One proton and four neutrons in the 0g9/2 shell with pairing and a quadrupole force: bounds on the lowest I = 7/2, T = 3/2 level

One proton and four neutrons occupy one j = 9/2 orbit, a finite basis of 20 states, as in the simplest model of ⁸⁵Nb on a ⁸⁰Zr core. In MeV,
H = −1.5 n₀ − 0.88 n₁ − 0.65 n₂ − 0.35 n₃ − 0.02 n₄ + 0.29 n₅ + 0.48 n₆ + 0.48 n₇ + 0.18 n₈ − 0.55 n₉,
where n_J counts the pairs of angular momentum J = 0, …, 9 (isospin 1 for even J, 0 for odd). The pair energies are those of a quadrupole–quadrupole attraction, rounded, with a further 0.5 MeV of attraction for J = 0. Bound E, the lowest of the eleven levels with total spin I = 7/2 and isospin T = 3/2.

Bounds are rounded outwards (lower ones down, upper ones up), and the certificate's collected terms down. Gaps and percentages come from the printed numbers.

⟨H⟩ depends only on the mean n_J ≥ 0, so minimizing it under any conditions that every state obeys bounds E from below. There are 5·4/2 = 10 pairs, so E ≥ 10·(−1.5) = −15. Written as a sum over pairs, T² fixes Y = n₀ + n₂ + n₄ + n₆ + n₈ at T(T + 1)/2 + 3·5·3/8 = 15/2. Likewise I² fixes X = 2 n₁ + 6 n₂ + 12 n₃ + 20 n₄ + 30 n₅ + 42 n₆ + 56 n₇ + 72 n₈ + 90 n₉ at I(I + 1) + 5·3·j(j + 1) = 63/4 + 1485/4 = 387. These sum rules give −8.85, at n₀ = 21/4, n₈ = 9/4 and n₉ = 5/2.

The square of the rank-k multipole operator (k = 2, …, 9) can't be negative. Recoupled into pairs, it is G_k = 5 + 2 Σ R_k(J) n_J ≥ 0, with R_k(J) = −10(−1)^J{9/2 9/2 J; 9/2 9/2 k} (a 6j symbol). The isovector one (k ≥ 1) is G′_k = 15 + 2 (Σ_(J even) − 3 Σ_(J odd)) R_k(J) n_J ≥ 0. The SO(5) quasi-spin Casimir gives n₀ = [(5 − v)(21 − v)/4 + t(t + 1) − 15/4]/10 at seniority v and reduced isospin t. State counting allows (v, t) = (3, 3/2), (3, 1/2) and (5, 3/2), with n₀ = 9/10, 3/5 and 0, so n₀ ≤ 9/10.

Of these 18 inequalities the minimum violates seven. Each step imposes the violated one that raises the bound most. Only the closest runners-up are named, and bounds come from the unrounded minima.
1. Imposing n₀ ≤ 9/10 gives E ≥ −5.48, at n₀ = 9/10, n₂ = 261/55, n₈ = 102/55 and n₉ = 5/2. In its place, G₃ (which was −6.2) would give −6.35, G₉ (which was −5.5) would give −6.53 and G₅ (which was −6.4) would give −7.01.
2. G₉ = 5 − (92378 n₀ − 75582 n₁ + 50388 n₂ − 27132 n₃ + 11628 n₄ − 3876 n₅ + 969 n₆ − 171 n₇ + 19 n₈ − n₉)/46189 is −1.98 there. Imposing G₉ ≥ 0 gives E ≥ −4.98, at n₀ = 9/10, n₁ ≈ 0.640, n₂ ≈ 3.89, n₈ ≈ 2.71 and n₉ ≈ 1.86. In its place, G′₁ (which was −5.7) would give −5.17 and G₃ (which was −0.45) would give −5.35.
3. G₃ = 5 − (6006 n₀ + 4550 n₁ + 2093 n₂ − 555 n₃ − 2429 n₄ − 2709 n₅ − 1120 n₆ + 1568 n₇ + 2940 n₈ − 1764 n₉)/3003 is −2.04 there. Imposing G₃ ≥ 0 gives E ≥ −4.68, at n₀ = 9/10, n₁ ≈ 0.444, n₂ ≈ 3.37, n₄ ≈ 0.994, n₈ ≈ 2.24 and n₉ ≈ 2.06.
Now all 18 hold. For a certificate, subtract the conditions with rounded multipliers, collect terms, and give all 10 pairs the lowest coefficient:
H ≥ H − 0.2808 (9/10 − n₀) − 0.369 G₉ − 0.1467 G₃ − 1.088 (Y − 15/2) − 0.007106 (X − 387)
≥ 8.0788 − 1.2758 n₀ − 1.2758 n₁ − 1.2759 n₂ − 0.6792 n₃ − 1.2759 n₄ − 0.0865 n₅ − 0.9535 n₆ + 0.1572 n₇ − 1.2759 n₈ − 1.2758 n₉
≥ 8.0788 − 10·1.2759 ≥ −4.69. The unrounded certificate, which isn't printed, proves the stronger −4.68.
Leaving out one group at a time, the linear program falls to −5.17 without the odd-rank G_k and to −5.04 without seniority, and can spare the G′_k or the even-rank G_k.

Trial states in this sector bound E from above. One of greatest G₂, with n_J ≈ 0.58, 0.27, 1.84, 0.45, 1.64, 0.34, 1.00, 0.60, 2.44, 0.84, gives E ≤ −1.65. The best I = 7/2, T = 3/2 vector in 123 determinants (30 ms), with n_J ≈ 0.69, 0.24, 1.80, 0.37, 1.63, 0.38, 0.89, 0.72, 2.48, 0.79, gives E ≤ −1.68. The best vector's excess of 3.01 MeV over −4.69 comes from the certificate's terms (multiplier times value in the unrounded state), led by 1.4331·0.717 for n₇ (34%), 0.369·1.87 for G₉ (23%), 1.1894·0.380 for n₅ (15%), 0.3224·0.894 for n₆ (10%) and 0.1467·1.72 for G₃ (8%).

For O of the form a†a†a† (T1) or a†a†a (T2), the three-body terms of O†O + OO† ≥ 0 cancel, which leaves 49 matrix conditions on the n_J, of size ≤ 10. Step 3 violates ten, above all T2 at rank 9/2 and isospin 1/2. That one implies −53 n₀ + 178 n₁ − 33 n₂ + 141 n₃ + 6 n₄ + 75 n₅ + 24 n₆ + 9 n₇ + 30 n₈ − 32 n₉ ≥ 0, where step 3 has −73, and this cut alone gives −4.36. With all 49, a minimum (uncertified) has n_J ≈ 0.90, 0.61, 2.42, 0.08, 1.79, 0.00, 0.00, 0.00, 2.39, 1.80.
conditions | E ≥ | gap | time
sum rules | −8.85 | 330% | <1 ms
linear program | −4.68 | 138% | 1 ms
+ T1 | −4.68 | 138% | 20 ms
+ T2 | −4.09 | 111% | 50 ms
Gaps to the upper bound are shares of the 2.17 MeV of binding below 0.49, the mean energy of all T = 3/2 states. So −4.09 ≤ E ≤ −1.68 MeV, with the lower bound from the T2 row, whose own certificate isn't printed.

For 5 nucleons and I = 7/2, each isospin has its own value of Y, and so its own two lower bounds and upper bound:
T | levels | linear program | + T1, T2 | E ≤
1/2 | 17 | −5.98 | −5.53 | −4.71
3/2 | 11 | −4.68 | −4.09 | −1.68
5/2 | 2 | −1.57 | −0.91 | −0.52
This proves that T = 1/2 lies lowest, by at least 0.62 MeV.